Ising triangular prism of six spins with a mode that stretches one bond and shortens another

With Pauli matrices X, Y, Z, and no cut-off on the quanta, whose energy is the unit,
H = h + a†a + gV(a + a†), g = 1,
h = 0.5(X₁ + X₂ + X₃ + X₄ + X₅ + X₆) + 0.25(Z₁Z₂ + Z₁Z₃ + Z₁Z₄ + Z₂Z₃ + Z₂Z₅ + Z₃Z₆ + Z₄Z₅ + Z₄Z₆ + Z₅Z₆),
V = Z₂Z₃ − Z₄Z₅.
Enclose the lowest energy E.

Bounds are rounded outwards (lower ones down, upper ones up). Gaps come from the printed numbers.

h has the lowest level −3.256. With |A|² = A†A, dropping |a + gV|² leaves h − V² ≥ −6.200, where
V² = 2 − 2Z₂Z₃Z₄Z₅.
The bound ignores the commutators
C = [h, V] = −i(Y₂Z₃ + Z₂Y₃ − Y₄Z₅ − Z₄Y₅),
D = [V, C] = −2(X₂ + X₃ + X₄ + X₅),
C†C = 4 + 2(X₂X₃ + X₄X₅) − 2(Y₂Z₃Y₄Z₅ + Y₂Z₃Z₄Y₅ + Z₂Y₃Y₄Z₅ + Z₂Y₃Z₄Y₅).

Eigenstates have ⟨[H, Va]⟩ = ⟨(C − V)a − gV²⟩ = 0. Adding cg times this and its adjoint turns the square into |a + g(1 − c)V − gcC|², and leaves h − g²[(1 + c²)V² − c(1 − c)D + c²C†C]. Its lowest level, a lower bound on E for any c, is at least −6.088 at c = 0.03, −6.031 at 0.05, −5.946 at 0.1, −5.996 at 0.15 and −6.242 at 0.2 (near the best of eleven values tried, 10 ms in all). For c = 0.1 the operator is
h − 1.01V² + 0.09D − 0.01C†C = −2.06 + 0.5(X₁ + X₆) + 0.32(X₂ + X₃ + X₄ + X₅) + 0.25(Z₁Z₂ + Z₁Z₃ + Z₁Z₄ + Z₂Z₃ + Z₂Z₅ + Z₃Z₆ + Z₄Z₅ + Z₄Z₆ + Z₅Z₆) − 0.02(X₂X₃ + X₄X₅) + 0.02(Y₂Z₃Y₄Z₅ + Y₂Z₃Z₄Y₅ + Z₂Y₃Y₄Z₅ + Z₂Y₃Z₄Y₅) + 2.02Z₂Z₃Z₄Z₅.

The adiabatic bound works with the coordinate q = (a + a†)/2 instead. The zero-point energy of an oscillator of frequency κ gives a†a ≥ (1 − κ²)q² − (1 − κ)/2, and what is left can be minimized at each q. The lowest level of h + 2qV is concave in q, so it lies above its chords, and its slope is at most 4 in size. At q = 0, ±0.4, …, ±2.4 it is at least −3.257, −3.904, −5.23, −6.724, −8.271, −9.838, −11.417. With κ = 0.05 the worst piece is −2.003 − 3.9175q + 0.9975q² − 0.475, at q ≈ 1.964, so E ≥ −6.325. A finer and wider grid gives −6.324 at κ = 0.05, and a coherent state at q = 2 gives E ≤ −5.837.

Ritz gives −3.949 with 1 quantum, −4.513 with 2, −5.288 with 4, −5.795 with 8 and −5.8481173 with 16. From below, E ≥ x if every 64×64 pivot Fₙ = h + n − x − (n + 1)g²VFₙ₊₁⁻¹V is positive, where a completed square shows Fₙ ≥ n/2 for large n. With that and Ritz at 33 quanta, E is in [−5.8481258, −5.8481257] (0.1 s). Relative to the shift from h's level (≈ 2.59) the gaps are 14% (square), 3.8% (commutator) and 18% (adiabatic).

uncertified means | h | V² | D | C†C
lowest level at c = 0 | −2.64 | 3.56 | 4.29 | 2.25
at c = 0.1 | −2.30 | 3.82 | 2.54 | 1.54
Ritz state, with ⟨a†a⟩ ≈ 3.8 | −1.99 | 3.92 | 1.22 | 4.87

As g varies, with the lower bounds on the left:
g | square | commutator (c) | adiabatic (κ) | E | coherent state
0.25 | −3.386 | −3.335 (0.2) | −3.335 (0.85) | [−3.305, −3.304] | −3.256
0.5 | −3.828 | −3.631 (0.25) | −3.668 (0.35) | [−3.507, −3.506] | −3.282
0.75 | −4.724 | −4.401 (0.2) | −4.665 (0.1) | [−4.245, −4.244] | −4.194
1 | −6.200 | −5.946 (0.1) | −6.324 (0.05) | [−5.849, −5.848] | −5.837
1.5 | −10.928 | −10.804 (0.05) | −11.265 (0.05) | [−10.769, −10.768] | −10.766
2 | −17.829 | −17.760 (0.03) | −18.242 (0) | [−17.743, −17.742] | −17.741